# Onsager's bound, improved by the squares of the random-phase approximation: two N–H σ bonds of the guanidinium ion with the three bonds at N4 each 32° out of plane

The guanidinium ion (CH₆N₃⁺, SMILES NC(N)=[NH2+], with its heavy atoms numbered from the left), with the three bonds at N4 each 32° out of plane. Bond lengths in Å: N4–H9, N4–H10 1.01. We keep 4 electrons in 4 localized RHF/6-31G orbitals, and freeze the other 28. Filled in the mean field: 1 = σ(N4–H9), 2 = σ(N4–H10). Empty: 3 = σ*(N4–H9), 4 = σ*(N4–H10). The exchange integrals (pq|pq) listed below are rounded up, to keep the repulsion positive.

H = Σ h_pq E_pq + ½ Σ (pq|rs) (E_pq E_rs − δ_qr E_ps), where E_pq = a†_p↑ a_q↑ + a†_p↓ a_q↓. It is defined by these rounded integrals, in units of 5 millihartree, with h_pq = h_qp and (pq|rs) = (qp|rs) = (rs|pq). Any others are zero.
h11 = −552, h22 = −552, h33 = −348, h44 = −348, h12 = −42, h13 = −48, h14 = −12, h23 = −12, h24 = −48, h34 = −4
(11|11) = 149, (11|22) = 100, (11|33) = 134, (11|44) = 93, (22|22) = 149, (22|33) = 93, (22|44) = 134, (33|33) = 132, (33|44) = 87, (44|44) = 132
(12|12) = 6, (13|13) = 35, (14|14) = 4, (23|23) = 4, (24|24) = 35, (34|34) = 4
(11|12) = 5, (11|13) = 7, (11|14) = 4, (11|23) = 4, (11|24) = 22, (22|12) = 5, (22|13) = 22, (22|14) = 4, (22|23) = 4, (22|24) = 7, (33|12) = 4, (33|13) = −2, (33|14) = 3, (33|23) = 3, (33|24) = 21, (44|12) = 4, (44|13) = 21, (44|14) = 3, (44|23) = 3, (44|24) = −2
(12|14) = 4, (12|23) = 4, (12|34) = 3, (13|23) = −1, (13|24) = 12, (14|23) = 3, (14|24) = −1, (14|34) = 3, (23|34) = 3

Proved bounds are rounded outwards, the gaps between them come from the printed numbers, and a number after “at most” is rounded up. Means, estimates and other approximate numbers below are rounded one at a time, so a list of them can miss its exact total in the last digit, and one that shows as zero may just be small. The bounds and gains that are used to compare choices come from unrounded coefficients, so a proof with rounded ones can differ from them. Choices that are combined are tuned again together, so their gains do not simply add.

The aim is to bound the lowest energy E of 4 electrons from below, by writing H as nonnegative operators plus a one-electron operator. Write E12 for E_pq with p = 1 and q = 2, n1 = E11, T12 = E12 + E21 and |A|² = A†A.

## The repulsion as a sum of squares

Measure the densities from their mean-field values: δn1 = n1 − 2, δn2 = n2 − 2, δn3 = n3 and δn4 = n4. Let X_pq be δn_p for p = q and T_pq for p < q, and W = ½ Σ (pq|rs) X_pq X_rs, summed over p ≤ q and r ≤ s. Then H − W = Σ h_pq E_pq + J − S. Here J is the mean field's Hartree potential less its Hartree energy, and S = ½ Σ (pr|rq) E_pq is the self-interaction:
J = −996 + 498 n1 + 498 n2 + 454 n3 + 454 n4 + 20 T12 + 58 T13 + 16 T14 + 16 T23 + 58 T24
S = 97 n1 + 97 n2 + 87.5 n3 + 87.5 n4 + 4 T12 + 6 T13 + 3.5 T14 + 3.5 T23 + 6 T24

Completing the square in each X in turn (a Cholesky factorization) writes W as a sum of squares of Hermitian operators, whose weights are all positive: δn1 75, δn2 41, δn3 5.7, δn4 5.7, T12 2.9, T13 12, T14 0.66, T23 0.59, T24 6.0, T34 0.52. Dropping W, as Onsager did, leaves
H ≥ −996 − 151 n1 − 151 n2 + 18.5 n3 + 18.5 n4 − 26 T12 + 4 T13 + 0.5 T14 + 0.5 T23 + 4 T24 − 4 T34
A one-electron operator is least when the lowest eigenvectors of its matrix are filled with two electrons each. Its eigenvalues, rounded down, are −177.11, −125.09, 14.6 and 22.58, so E ≥ −996 − 2·177.11 − 2·125.09 = −1600.4. Here and below, weights and slacks are shown rounded, but the weights' signs and the bounds on the eigenvalues were checked in exact arithmetic.

## A trial state

H is small enough to diagonalize numerically, so we use the ground state and its energy to choose a short trial state, allowing up to seven configurations and 26 determinants in all. For an upper bound, mix these configurations, where |↑↓02⟩ means a†_1↑ a†_2↓ a†_4↑ a†_4↓ acting on the vacuum, and so on:
φ1 = |2200⟩
φ2 = |2002⟩ + |0220⟩
φ3 = |↑↑↓↓⟩ + |↑↓↑↓⟩ − 2|↑↓↓↑⟩ − 2|↓↑↑↓⟩ + |↓↑↓↑⟩ + |↓↓↑↑⟩
φ4 = |↑↓20⟩ − |↓↑20⟩ + |↑↓02⟩ − |↓↑02⟩
φ5 = |0022⟩
The determinant |2200⟩ has the energy −2·552 − 2·552 + 149 + 149 + 4·100 − 2·6 = −1522. By the Slater–Condon rules, the lower triangle of ⟨φi|H + 1522|φj⟩ is
φ1: 0
φ2: 70, 734
φ3: −72, −108, 4740
φ4: 4, −112, −48, 1516
φ5: 0, 70, −72, −4, 734
Take ψ = 200 φ1 − 19 φ2 + 3 φ3 − 2 φ4 + 2 φ5. Then ⟨ψ|H + 1522|ψ⟩ = −306742 and ⟨ψ|ψ⟩ = 40850, so E ≤ −1522 − 306742/40850 ≤ −1529.50.

## Where the slack is

Dropping W treats every X as if it could stay at zero. But in |2200⟩ a transition density T_ia, from an orbital i to an emptier orbital a, has ⟨T_ia²⟩ = n_i − n_a, so the loss should be near ½ Σ (n_i − n_a)(ia|ia) = 35 + 4 + 4 + 35 = 78. The bounds are in fact about 70.90 apart, of which ⟨W⟩ in ψ is 63.58, and 7.31 is the one-electron operator's mean in ψ above its minimum. Rounding accounts for the remaining 0.01.

## Squares that nearly vanish on the ground state

The de-excitation E_ia gives zero on the mean-field state, so a square built around it wastes little. With a little T_ia added, w E_ia + c T_ia = (w + c) E_ia + c E_ai has the form of an annihilation operator of the random-phase approximation. For any C = Σ c_pq X_pq and w > 0,
|w E_ia + C|²/w = w E_ai E_ia + ½ (T_ia C + C T_ia) + C²/w + ½ [E_ai − E_ia, C].
The two middle terms come out of W. The commutator is a one-electron operator, by [E_pq, E_rs] = δ_qr E_ps − δ_ps E_rq. The first term has to be paid for by the gap between the two orbitals' levels, which are the coefficients of n_i and n_a in the bound on H above. The operator E_ai E_ia is at most 2, and vanishes if a is empty or i is full, so for any split w = u + v with u, v ≥ 0,
2u (2 − n_i) + 2v n_a − w E_ai E_ia ≥ 0.
Subtracting this from H raises level i by 2u and lowers level a by 2v. For an estimate take C = c T_ia alone. It uses up the term ½ K T_ia² of W, where K = (ia|ia), when c + c²/w = K/2, and its commutator c (n_a − n_i) then gains c for each electron that i has more than a. The levels meet when 2w + 2c reaches their gap Δ, which gives c = KΔ/(2K + 2Δ).

| excitation i → a | K | Δ | c | w | estimated gain |
| --- | --- | --- | --- | --- | --- |
| 1 → 3 | 35 | 169.5 | 14.505 | 70.2 | 29.0 |
| 1 → 4 | 4 | 169.5 | 1.95 | 82.8 | 3.9 |
| 2 → 3 | 4 | 169.5 | 1.95 | 82.8 | 3.9 |
| 2 → 4 | 35 | 169.5 | 14.505 | 70.2 | 29.0 |

Excitations that share an orbital have to share its distance from the Fermi level, so begin with the best set that share none, leaving out any that gains under a tenth as much as the largest. That is 1 → 3 and 2 → 4, for an estimated gain of 58.0. Once T_ia² is used up, W can stay positive only if its other terms with T_ia go too. So each further X_pq enters C with about (ia|pq)/(1 + 2c/w), less whatever any other squares already take of that coupling. Since all the levels have to fit around one Fermi level, we take w and its split into u and v from a numerical optimization of every coefficient, and then tune them to suit this rule for C.

For 1 → 3 take u = 28 and v = 28:
112 − 56 n1 + 56 n3 − 56 E31E13 ≥ 0
|56 E13 + C13|²/56 ≥ 0, with C13 = 13.8 T13 + 3.3 δn1 + 14.4 δn2 − 2.7 δn3 + 14.3 δn4 + 0.1 T14 − 0.7 T23 + 4.04 T24
½ [E31 − E13, C13] = −13.8 n1 + 13.8 n3 + 0.35 T12 + 3 T13 + 0.05 T34

For 2 → 4 take u = 27 and v = 28:
108 − 54 n2 + 56 n4 − 55 E42E24 ≥ 0
|55 E24 + C24|²/55 ≥ 0, with C24 = 13.75 T24 + 14.3 δn1 + 3.3 δn2 + 14.3 δn3 − 2.7 δn4 + 3.97 T13 − 0.7 T14 + 0.1 T23
½ [E42 − E24, C24] = −13.75 n2 + 13.75 n4 + 0.35 T12 + 3 T24 + 0.05 T34

Subtract all these nonnegative operators from H. An exact Cholesky factorization confirms that what remains of W is still a sum of squares. Its terms in the T_ia² are roughly
0.013 T13² + 2.0 T14² + 2.0 T23² + 0.021 T24²
Dropping it leaves
H ≥ −1216 − 81.2 n1 − 83.25 n2 − 51.3 n3 − 51.25 n4 − 26.7 T12 + T13 + 0.5 T14 + 0.5 T23 + T24 − 4.1 T34
Its eigenvalues, rounded down, are −108.99, −55.54, −55.33 and −47.15, so E ≥ −1216 − 2·108.99 − 2·55.54 = −1545.06.

The lower bound is at most 15.56 below the upper bound. Evaluating each nonnegative part in ψ shows where that slack lies.

| part | slack |
| --- | --- |
| the bound on E31E13 | 1.11 |
| the square for 1 → 3 | 1.80 |
| the bound on E42E24 | 1.09 |
| the square for 2 → 4 | 1.85 |
| what remains of W | 8.44 |
| the one-electron part | 1.27 |

## What to add next

- A square for another excitation takes its exchange integral out of W, but competes for the same gaps.
- The bound on E_ai E_ia is loose when both electrons have moved from i to a. Squares of pair operators can put that slack to use. A plain square leaves a loss of K − 2c = K²/(K + Δ), which is roughly twice the pair's true correlation energy, so they should win back about half of that.
- Any sum q of the δn is an integer, so q(q + 1) ≥ 0 and q(q − 1) ≥ 0. Subtracting a multiple of the first spends some of W to lower those orbitals' levels, and of the second to raise them, which can leave more room for u and v.
- A leftover term in T_ia lets the one-electron part mix i and a without paying any repulsion. Centring the squares on another density adds that density's potential, which can cancel the term.

With every coefficient optimized numerically, the inequalities used so far would give about −1544.95. The table has a selection of candidates. The last column is how much each candidate would add to that, optimized in the same way (computed, not proved).

| candidate | evidence | gain |
| --- | --- | --- |
| a square for 1 → 4 | what remains of W's T14² term is 3.9 in ψ, and level 4 is now 30.0 above level 1 | 2.27 |
| a square for 2 → 3 | what remains of W's T23² term is 3.9 in ψ, and level 3 is now 32.0 above level 2 | 2.27 |
| pair squares for 1 → 3 | ½ K²/(K + Δ) ≈ 3.00 | 2.61 |
| pair squares for 2 → 4 | ½ K²/(K + Δ) ≈ 3.00 | 2.61 |
| a downward shift of levels 1 and 3 | now at −81.2 and −51.3 | 0.00 |
| an upward shift of levels 1 and 3 | now at −81.2 and −51.3 | 0.00 |
| new centres | T13 has the coefficient 1.0, and level 3 is now 29.9 above level 1 | 0.12 |

Go through the best candidates in order of gain, keeping each that still adds enough to those already kept, up to three now and two more in a second and last round. What counts as enough is set afresh in each round, from its best gain and the distance to the upper bound. Take pair squares for 1 → 3, pair squares for 2 → 4 and a square for 1 → 4, for a bound of about −1537.29.

After that the others would add: a square for 2 → 3, 2.41; a downward shift of levels 1 and 3, 0.00; an upward shift of levels 1 and 3, 0.00; new centres, 0.25.

Take a square for 2 → 3 as well, for a bound of about −1534.88.

## The improved proof

Start again from Onsager's form of H, with new weights and with operators D in place of the C. The weights are found as before, and the D follow the same rule as the C. With that rule and the rounding, the proof can fall short of the optimized bound.

With the pair operator P_p = a_p↓ a_p↑, the bound on E_ai E_ia still holds after subtracting 2u |P_i†|² + 2v |P_a|². Put in their place 2u |P_i† + t P_a†|² + 2v |P_a + t P_i|², which nearly vanish if −t is near the amplitude for moving the pair from i to a. Since 2 (P_a†P_i + P_i†P_a) = T_ia² − 2 E_ai E_ia + n_a − n_i, 2|P_i|² ≤ n_i and 2|P_a†|² ≤ 2 − n_a, that gives
2u (2 − n_i) + 2v n_a + ½ s (T_ia² + n_a − n_i) + u t² (2 − n_a) + v t² n_i − w E_ai E_ia ≥ 0,
where s = 2 (u + v) t and w = u + v + s. We round u t² and v t² up.

For 1 → 3 take u = 23, v = 23 and s = 12, so that t ≈ 0.13:
92.8 − 51.6 n1 + 51.6 n3 + 6 T13² − 58 E31E13 ≥ 0
|58 E13 + D13|²/58 ≥ 0, with D13 = 9.56 T13 + 3.4 δn1 + 16.2 δn2 − 3.4 δn3 + 16.2 δn4 + 0.09 T14 − 0.68 T23 + 4.51 T24
½ [E31 − E13, D13] = −9.56 n1 + 9.56 n3 + 0.34 T12 + 3.4 T13 + 0.045 T34

For 2 → 4 take u = 23, v = 23 and s = 12, so that t ≈ 0.13:
92.8 − 51.6 n2 + 51.6 n4 + 6 T24² − 58 E42E24 ≥ 0
|58 E24 + D24|²/58 ≥ 0, with D24 = 9.56 T24 + 16.2 δn1 + 3.4 δn2 + 16.2 δn3 − 3.4 δn4 + 4.51 T13 − 0.68 T14 + 0.09 T23
½ [E42 − E24, D24] = −9.56 n2 + 9.56 n4 + 0.34 T12 + 3.4 T24 + 0.045 T34

For 1 → 4 take u = 3.4 and v = 3.4:
13.6 − 6.8 n1 + 6.8 n4 − 6.8 E41E14 ≥ 0
|6.8 E14 + D14|²/6.8 ≥ 0, with D14 = 1.5 T14 + 2.5 δn1 + 2.3 δn2 + 2 δn3 + 1.6 δn4 + 2.3 T12 + 0.01 T13 + 1.06 T23 − 0.08 T24 + 1.7 T34
½ [E41 − E14, D14] = −1.5 n1 + 1.5 n4 + 0.04 T12 − 0.85 T13 + 0.45 T14 + 1.15 T24 + 0.005 T34

For 2 → 3 take u = 3.4 and v = 3.1:
13.6 − 6.8 n2 + 6.2 n3 − 6.5 E32E23 ≥ 0
|6.5 E23 + D23|²/6.5 ≥ 0, with D23 = 1.48 T23 + 2.2 δn1 + 2.5 δn2 + 1.5 δn3 + 2 δn4 + 2.3 T12 − 0.08 T13 + 1.01 T14 + 0.01 T24 + 1.7 T34
½ [E32 − E23, D23] = −1.48 n2 + 1.48 n3 + 0.04 T12 + 1.15 T13 + 0.5 T23 − 0.85 T24 + 0.005 T34

Subtract all these nonnegative operators from H. An exact Cholesky factorization confirms that what remains of W is still a sum of squares. Its terms in the T_ia² are roughly
0.013 T13² + 0.0041 T14² + 0.0097 T23² + 0.013 T24²
Dropping it leaves
H ≥ −1208.8 − 81.54 n1 − 81.56 n2 − 50.34 n3 − 50.96 n4 − 26.76 T12 + 0.3 T13 + 0.05 T14 + 0.3 T24 − 4.1 T34
Its eigenvalues, rounded down, are −108.32, −54.81, −54.76 and −46.53, so E ≥ −1208.8 − 2·108.32 − 2·54.81 = −1535.06.

The lower bound is at most 5.56 below the upper bound. Evaluating each nonnegative part in ψ shows where that slack lies.

| part | slack |
| --- | --- |
| the bound on E31E13 | 0.24 |
| the square for 1 → 3 | 0.39 |
| the bound on E42E24 | 0.24 |
| the square for 2 → 4 | 0.39 |
| the bound on E41E14 | 0.28 |
| the square for 1 → 4 | 0.99 |
| the bound on E32E23 | 0.27 |
| the square for 2 → 3 | 0.99 |
| what remains of W | 0.60 |
| the one-electron part | 1.17 |

## Result

So −1535.06 ≤ E ≤ −1529.50 is proved for this Hamiltonian. The window is 5.56 wide (about 28 millihartree), against the 7.5 by which the upper bound lies below the mean-field determinant. Diagonalizing in floating point gives E ≈ −1529.60, which isn't part of the proof.

# The same method for two N–H σ bonds of the guanidinium ion with the three bonds at N4 each 8° out of plane

The guanidinium ion (CH₆N₃⁺, SMILES NC(N)=[NH2+], with its heavy atoms numbered from the left), with the three bonds at N4 each 8° out of plane. Bond lengths in Å: N4–H9, N4–H10 1.01. We keep 4 electrons in 4 localized RHF/6-31G orbitals, and freeze the other 28. Filled in the mean field: 1 = σ(N4–H9), 2 = σ(N4–H10). Empty: 3 = σ*(N4–H9), 4 = σ*(N4–H10). The exchange integrals (pq|pq) listed below are rounded up, to keep the repulsion positive.

H = Σ h_pq E_pq + ½ Σ (pq|rs) (E_pq E_rs − δ_qr E_ps), where E_pq = a†_p↑ a_q↑ + a†_p↓ a_q↓. It is defined by these rounded integrals, in units of 5 millihartree, with h_pq = h_qp and (pq|rs) = (qp|rs) = (rs|pq). Any others are zero.
h11 = −557, h22 = −557, h33 = −338, h44 = −338, h12 = −39, h13 = −57, h14 = −8, h23 = −8, h24 = −57, h34 = −5
(11|11) = 154, (11|22) = 98, (11|33) = 136, (11|44) = 90, (22|22) = 154, (22|33) = 90, (22|44) = 136, (33|33) = 135, (33|44) = 83, (44|44) = 135
(12|12) = 5, (13|13) = 34, (14|14) = 5, (23|23) = 5, (24|24) = 34, (34|34) = 4
(11|12) = 5, (11|13) = 11, (11|23) = 6, (11|24) = 25, (11|34) = −1, (22|12) = 5, (22|13) = 25, (22|14) = 6, (22|24) = 11, (22|34) = −1, (33|12) = 3, (33|13) = −1, (33|14) = −1, (33|23) = 5, (33|24) = 22, (33|34) = −1, (44|12) = 3, (44|13) = 22, (44|14) = 5, (44|23) = −1, (44|24) = −1, (44|34) = −1
(12|13) = 2, (12|14) = 4, (12|23) = 4, (12|24) = 2, (12|34) = 3, (13|23) = −1, (13|24) = 11, (13|34) = −2, (14|23) = 3, (14|24) = −1, (14|34) = 3, (23|34) = 3, (24|34) = −2

The aim is to bound the lowest energy E of 4 electrons from below, by writing H as nonnegative operators plus a one-electron operator.

## The repulsion as a sum of squares

Measure the densities from their mean-field values: δn1 = n1 − 2, δn2 = n2 − 2, δn3 = n3 and δn4 = n4. Then H − W = Σ h_pq E_pq + J − S.
J = −1008 + 504 n1 + 504 n2 + 452 n3 + 452 n4 + 20 T12 + 72 T13 + 12 T14 + 12 T23 + 72 T24 − 4 T34
S = 99 n1 + 99 n2 + 89 n3 + 89 n4 + 4 T12 + 8.5 T13 + 2.5 T14 + 2.5 T23 + 8.5 T24 − T34

Completing the square in each X in turn (a Cholesky factorization) writes W as a sum of squares of Hermitian operators, whose weights are all positive: δn1 77, δn2 46, δn3 7.4, δn4 7.4, T12 2.3, T13 10, T14 0.57, T23 0.68, T24 6.5, T34 0.78. Dropping W, as Onsager did, leaves
H ≥ −1008 − 152 n1 − 152 n2 + 25 n3 + 25 n4 − 23 T12 + 6.5 T13 + 1.5 T14 + 1.5 T23 + 6.5 T24 − 8 T34
Its eigenvalues, rounded down, are −175.34, −129.16, 17.33 and 33.15, so E ≥ −1008 − 2·175.34 − 2·129.16 = −1617.

## A trial state

H is small enough to diagonalize numerically, so we use the ground state and its energy to choose a short trial state, allowing up to seven configurations and 26 determinants in all. For an upper bound, mix these configurations, where |2↑↓0⟩ means a†_1↑ a†_1↓ a†_2↑ a†_3↓ acting on the vacuum, and so on:
φ1 = |2200⟩
φ2 = |2002⟩ + |0220⟩
φ3 = |↑↑↓↓⟩ + |↑↓↑↓⟩ − 2|↑↓↓↑⟩ − 2|↓↑↑↓⟩ + |↓↑↓↑⟩ + |↓↓↑↑⟩
φ4 = |2↑↓0⟩ − |2↓↑0⟩ + |↑20↓⟩ − |↓20↑⟩
φ5 = |↑↓20⟩ − |↓↑20⟩ + |↑↓02⟩ − |↓↑02⟩
φ6 = |2020⟩ + |0202⟩
The determinant |2200⟩ has the energy −2·557 − 2·557 + 154 + 154 + 4·98 − 2·5 = −1538. By the Slater–Condon rules, the lower triangle of ⟨φi|H + 1538|φj⟩ is
φ1: 0
φ2: 68, 774
φ3: −66, −96, 4914
φ4: 8, −16, 48, 840
φ5: 4, −108, −96, 108, 1612
φ6: 10, 18, 36, 28, −108, 1026
Take ψ = 100 φ1 − 9 φ2 + φ3 − φ4 − φ5 − φ6. Then ⟨ψ|H + 1538|ψ⟩ = −69014 and ⟨ψ|ψ⟩ = 10184, so E ≤ −1538 − 69014/10184 ≤ −1544.77.

## Where the slack is

Dropping W treats every X as if it could stay at zero. But in |2200⟩ a transition density T_ia, from an orbital i to an emptier orbital a, has ⟨T_ia²⟩ = n_i − n_a, so the loss should be near ½ Σ (n_i − n_a)(ia|ia) = 34 + 5 + 5 + 34 = 78. The bounds are in fact about 72.23 apart, of which ⟨W⟩ in ψ is 65.18, and 7.04 is the one-electron operator's mean in ψ above its minimum. Rounding accounts for the remaining 0.01.

## Squares that nearly vanish on the ground state

| excitation i → a | K | Δ | c | w | estimated gain |
| --- | --- | --- | --- | --- | --- |
| 1 → 3 | 34 | 177 | 14.26 | 74.2 | 28.5 |
| 1 → 4 | 5 | 177 | 2.43 | 86.1 | 4.9 |
| 2 → 3 | 5 | 177 | 2.43 | 86.1 | 4.9 |
| 2 → 4 | 34 | 177 | 14.26 | 74.2 | 28.5 |

Excitations that share an orbital have to share its distance from the Fermi level, so begin with the best set that share none, leaving out any that gains under a tenth as much as the largest. That is 1 → 3 and 2 → 4, for an estimated gain of 57.0. Once T_ia² is used up, W can stay positive only if its other terms with T_ia go too. So each further X_pq enters C with about (ia|pq)/(1 + 2c/w), less whatever any other squares already take of that coupling.

For 1 → 3 take u = 30 and v = 29:
120 − 60 n1 + 58 n3 − 59 E31E13 ≥ 0
|59 E13 + C13|²/59 ≥ 0, with C13 = 13.61 T13 + 6.1 δn1 + 16.6 δn2 − 2 δn3 + 15.2 δn4 + 1.3 T12 + 0.1 T14 − 0.7 T23 + 3.76 T24 − 1.3 T34
½ [E31 − E13, C13] = −13.61 n1 + 13.61 n3 + 0.35 T12 + 4.05 T13 + 0.65 T14 + 0.65 T23 + 0.05 T34

For 2 → 4 take u = 30 and v = 29:
120 − 60 n2 + 58 n4 − 59 E42E24 ≥ 0
|59 E24 + C24|²/59 ≥ 0, with C24 = 13.61 T24 + 16.6 δn1 + 6.1 δn2 + 15.2 δn3 − 2 δn4 + 1.3 T12 + 3.76 T13 − 0.7 T14 + 0.1 T23 − 1.3 T34
½ [E42 − E24, C24] = −13.61 n2 + 13.61 n4 + 0.35 T12 + 0.65 T14 + 0.65 T23 + 4.05 T24 + 0.05 T34

Subtract all these nonnegative operators from H. An exact Cholesky factorization confirms that what remains of W is still a sum of squares. Its terms in the T_ia² are roughly
0.011 T13² + 2.5 T14² + 2.5 T23² + 0.011 T24²
Dropping it leaves
H ≥ −1248 − 78.39 n1 − 78.39 n2 − 46.61 n3 − 46.61 n4 − 23.7 T12 + 2.45 T13 + 0.2 T14 + 0.2 T23 + 2.45 T24 − 8.1 T34
Its eigenvalues, rounded down, are −102.24, −55, −54.57 and −38.21, so E ≥ −1248 − 2·102.24 − 2·55 = −1562.48.

The lower bound is at most 17.71 below the upper bound.

| part | slack |
| --- | --- |
| the bound on E31E13 | 1.05 |
| the square for 1 → 3 | 1.80 |
| the bound on E42E24 | 1.05 |
| the square for 2 → 4 | 1.80 |
| what remains of W | 10.13 |
| the one-electron part | 1.87 |
| rounding of the total and of the rows above | 0.01 |

## What to add next

With every coefficient optimized numerically, the inequalities used so far would give about −1562.26. The table has a selection of candidates. The last column is how much each candidate would add to that, optimized in the same way (computed, not proved).

| candidate | evidence | gain |
| --- | --- | --- |
| a square for 1 → 4 | what remains of W's T14² term is 4.8 in ψ, and level 4 is now 31.8 above level 1 | 2.94 |
| a square for 2 → 3 | what remains of W's T23² term is 4.8 in ψ, and level 3 is now 31.8 above level 2 | 2.94 |
| pair squares for 1 → 3 | ½ K²/(K + Δ) ≈ 2.74 | 2.55 |
| pair squares for 2 → 4 | ½ K²/(K + Δ) ≈ 2.74 | 2.55 |
| a downward shift of levels 1 and 3 | now at −78.4 and −46.6 | 0.00 |
| an upward shift of levels 1 and 3 | now at −78.4 and −46.6 | 0.00 |
| new centres | T13 has the coefficient 2.5, and level 3 is now 31.8 above level 1 | 0.72 |

Take a square for 1 → 4, a square for 2 → 3 and pair squares for 1 → 3, for a bound of about −1553.38.

After that the others would add: pair squares for 2 → 4, 2.68; a downward shift of levels 1 and 3, 0.00; an upward shift of levels 1 and 3, 0.00; new centres, 0.34.

Take pair squares for 2 → 4 as well, for a bound of about −1550.70.

## The improved proof

Start again from Onsager's form of H, with new weights and with operators D in place of the C.

For 1 → 3 take u = 23, v = 24 and s = 12, so that t ≈ 0.13:
92.76 − 51.6 n1 + 53.62 n3 + 6 T13² − 59 E31E13 ≥ 0
|59 E13 + D13|²/59 ≥ 0, with D13 = 9.24 T13 + 6.5 δn1 + 18.3 δn2 − 2.5 δn3 + 17 δn4 + 1.4 T12 + 0.08 T14 − 0.66 T23 + 4.19 T24 − 1.3 T34
½ [E31 − E13, D13] = −9.24 n1 + 9.24 n3 + 0.33 T12 + 4.5 T13 + 0.65 T14 + 0.7 T23 + 0.04 T34

For 2 → 4 take u = 23, v = 24 and s = 12, so that t ≈ 0.13:
92.76 − 51.6 n2 + 53.62 n4 + 6 T24² − 59 E42E24 ≥ 0
|59 E24 + D24|²/59 ≥ 0, with D24 = 9.24 T24 + 18.3 δn1 + 6.5 δn2 + 17 δn3 − 2.5 δn4 + 1.4 T12 + 4.19 T13 − 0.66 T14 + 0.08 T23 − 1.3 T34
½ [E42 − E24, D24] = −9.24 n2 + 9.24 n4 + 0.33 T12 + 0.7 T14 + 0.65 T23 + 4.5 T24 + 0.04 T34

For 1 → 4 take u = 4.3 and v = 4.6:
17.2 − 8.6 n1 + 9.2 n4 − 8.9 E41E14 ≥ 0
|8.9 E14 + D14|²/8.9 ≥ 0, with D14 = 1.93 T14 − 0.4 δn1 + 4.3 δn2 − δn3 + 3.6 δn4 + 2.4 T12 + 0.01 T13 + 1.05 T23 − 0.1 T24 + 1.8 T34
½ [E41 − E14, D14] = −1.93 n1 + 1.93 n4 + 0.05 T12 − 0.9 T13 − 2 T14 + 1.2 T24 + 0.005 T34

For 2 → 3 take u = 4.3 and v = 4.6:
17.2 − 8.6 n2 + 9.2 n3 − 8.9 E32E23 ≥ 0
|8.9 E23 + D23|²/8.9 ≥ 0, with D23 = 1.94 T23 + 4.3 δn1 − 0.4 δn2 + 3.6 δn3 − δn4 + 2.4 T12 − 0.1 T13 + 1.05 T14 + 0.01 T24 + 1.8 T34
½ [E32 − E23, D23] = −1.94 n2 + 1.94 n3 + 0.05 T12 + 1.2 T13 − 2 T23 − 0.9 T24 + 0.005 T34

Subtract all these nonnegative operators from H. An exact Cholesky factorization confirms that what remains of W is still a sum of squares. Its terms in the T_ia² are roughly
0.014 T13² + 0.020 T14² + 0.0058 T23² + 0.014 T24²
Dropping it leaves
H ≥ −1227.92 − 80.63 n1 − 80.62 n2 − 49 n3 − 48.99 n4 − 23.76 T12 + 1.7 T13 + 2.15 T14 + 2.15 T23 + 1.7 T24 − 8.09 T34
Its eigenvalues, rounded down, are −104.7, −56.88, −56.78 and −40.9, so E ≥ −1227.92 − 2·104.7 − 2·56.88 = −1551.08.

The lower bound is at most 6.31 below the upper bound.

| part | slack |
| --- | --- |
| the bound on E31E13 | 0.27 |
| the square for 1 → 3 | 0.50 |
| the bound on E42E24 | 0.27 |
| the square for 2 → 4 | 0.50 |
| the bound on E41E14 | 0.31 |
| the square for 1 → 4 | 0.99 |
| the bound on E32E23 | 0.31 |
| the square for 2 → 3 | 1.00 |
| what remains of W | 0.69 |
| the one-electron part | 1.45 |
| rounding of the total and of the rows above | 0.02 |

## Result

So −1551.08 ≤ E ≤ −1544.77 is proved for this Hamiltonian. The window is 6.31 wide (about 32 millihartree), against the 6.77 by which the upper bound lies below the mean-field determinant. Diagonalizing in floating point gives E ≈ −1544.89, which isn't part of the proof.